Lower bounds from smaller clusters, for charges (+3, −2, +3, −2) of masses (5, 2, 1, 1)

Four point charges move in continuous three-dimensional space, with H = Σ pᵢ²/2mᵢ + Σᵢ<ⱼ qᵢqⱼ/rᵢⱼ and ħ = 1. Particles 1 to 4 have charges +3, −2, +3, −2 and masses 5, 2, 1, 1. E is the bottom of the spectrum, at zero total momentum. Labels such as 12 name groups of particles. Bound E by splitting H.

Bounds are rounded outwards (lower ones down, upper ones up). Gaps, and percentages of them, come from the printed numbers.

If H is split into pieces, E is at least the sum of their ground energies. An attraction −g/r with kinetic energy νk²/2, where the momentum k is conjugate to the separation, has the ground energy −g²/(2ν). An isolated pair has ν = 1/mᵢ + 1/mⱼ:
attracting pairs | g | ν | energy alone
12 | 6 | 0.7 | −180/7
14 | 6 | 1.2 | −15
23 | 6 | 1.5 | −12
34 | 6 | 2 | −9

Drop the repulsions (13, 24) and divide each particle's kinetic energy equally among its attractions. Rounded down, the pairs get ν₁₂ = 0.35; ν₁₄ = 0.6; ν₂₃ = 0.75; ν₃₄ = 1, so E ≥ −½[36/0.35 + 36/0.6 + 36/0.75 + 36/1] ≥ −123.43. Better, particle 1 gives 0.87 to 12 and 0.13 to 14; 2 gives all to 12; 3 gives 0.67 to 23 and 0.33 to 34; 4 gives 0.65 to 14 and 0.35 to 34. Then ν₁₂ = 0.674; ν₁₄ = 0.676; ν₂₃ = 0.67; ν₃₄ = 0.68, and E ≥ −½[36/0.674 + 36/0.676 + 36/0.67 + 36/0.68] ≥ −106.67.

At zero total momentum p₁ can be eliminated, and any combination Σcₙpₙ with cⱼ − cᵢ = 1 (and c₁ = 0) is conjugate to the separation of i and j. A semidefinite program picks
k₁₂ = p₂ + 0.462p₃ + 0.248p₄, ν₁₂ = 0.634
k₁₄ = 0.12p₂ + 0.311p₃ + p₄, ν₁₄ = 0.912
k₂₃ = −0.214p₂ + 0.786p₃ + 0.157p₄, ν₂₃ = 1.006
k₃₄ = −0.066p₂ − 0.558p₃ + 0.442p₄, ν₃₄ = 1.138
To three decimals, Σνk² is 0.698p₂² + 1.199p₃² + 1.198p₄² + 0.399p₂·p₃ + 0.399p₂·p₄ + 0.399p₃·p₄, and twice the kinetic energy is 0.7p₂² + 1.2p₃² + 1.2p₄² + 0.4p₂·p₃ + 0.4p₂·p₄ + 0.4p₃·p₄. Unrounded, the latter minus the former is positive semidefinite. So E ≥ −½[36/0.634 + 36/0.912 + 36/1.006 + 36/1.138] ≥ −81.84.

A triple can also keep part of a repulsion. Each takes a positive part of the kinetic form, which fixes its three ν (rounded here, with their shares of the isolated values; the rest of each is spent in triples that lack that pair). Its energy is at least inf (hφ)/φ for its Hamiltonian h and any φ > 0 (Barta). Here log φ is a polynomial of 255 terms in compactified distances, and Bernstein expansions verify the infimum. With optimized shares:
124: potential −2.46/r₁₂ − 3.18/r₁₄ + 3.24/r₂₄, with ν₁₂ = 0.2803 (40%), ν₁₄ = 0.4677 (39%), ν₂₄ = 0.1501 (10%). Its pair 14 alone would have −10.81, and the triple is above −10.927.
123: potential −3.54/r₁₂ − 5.34/r₂₃ + 5.4/r₁₃, with ν₁₂ = 0.4175 (60%), ν₂₃ = 0.9494 (63%), ν₁₃ = 0.2117 (18%). Its pair 23 alone would have −15.02, and the triple is above −15.153.
234: potential −0.66/r₂₃ − 1.14/r₃₄ + 0.76/r₂₄, with ν₂₃ = 0.2680 (18%), ν₃₄ = 0.3996 (20%), ν₂₄ = 0.0131 (0.87%). Its pair 34 alone would have −1.626, and the triple is above −1.652.
134: potential −2.82/r₁₄ − 4.86/r₃₄ + 3.6/r₁₃, with ν₁₄ = 0.6913 (58%), ν₃₄ = 1.4975 (75%), ν₁₃ = 0.2573 (21%). Its pair 34 alone would have −7.886, and the triple is above −7.953.
So E ≥ −10.927 − 15.153 − 1.652 − 7.953 ≥ −35.69.

From above, the separately calculated fragments 12 + 34 give E ≤ −34.71, which 200 correlated Gaussians don't improve. Relative to that energy:
pieces | E ≥ | gap | seconds
pairs, equal shares | −123.43 | 256% | –
pairs, tuned shares | −106.67 | 207% | –
pairs, mixed momenta | −81.84 | 136% | 0.03
triples | −35.69 | 2.8% | 93
Thus −35.69 ≤ E ≤ −34.71, from the row for triples. Triples close 98% of the gap that pairs leave.

The rest is uncertified. The triples' own trial energies add up to −35.34, so up to about 36% of their gap comes from bounding them, and the rest from the splitting. With the repulsions dropped, the best triples would give about −79.6. The last column is the loss, relative to |E|, of the best splitting without that triple and its copies.
triple | loss without it
124 | 22%
123 | 36%
234 | 2.2%
134 | 24%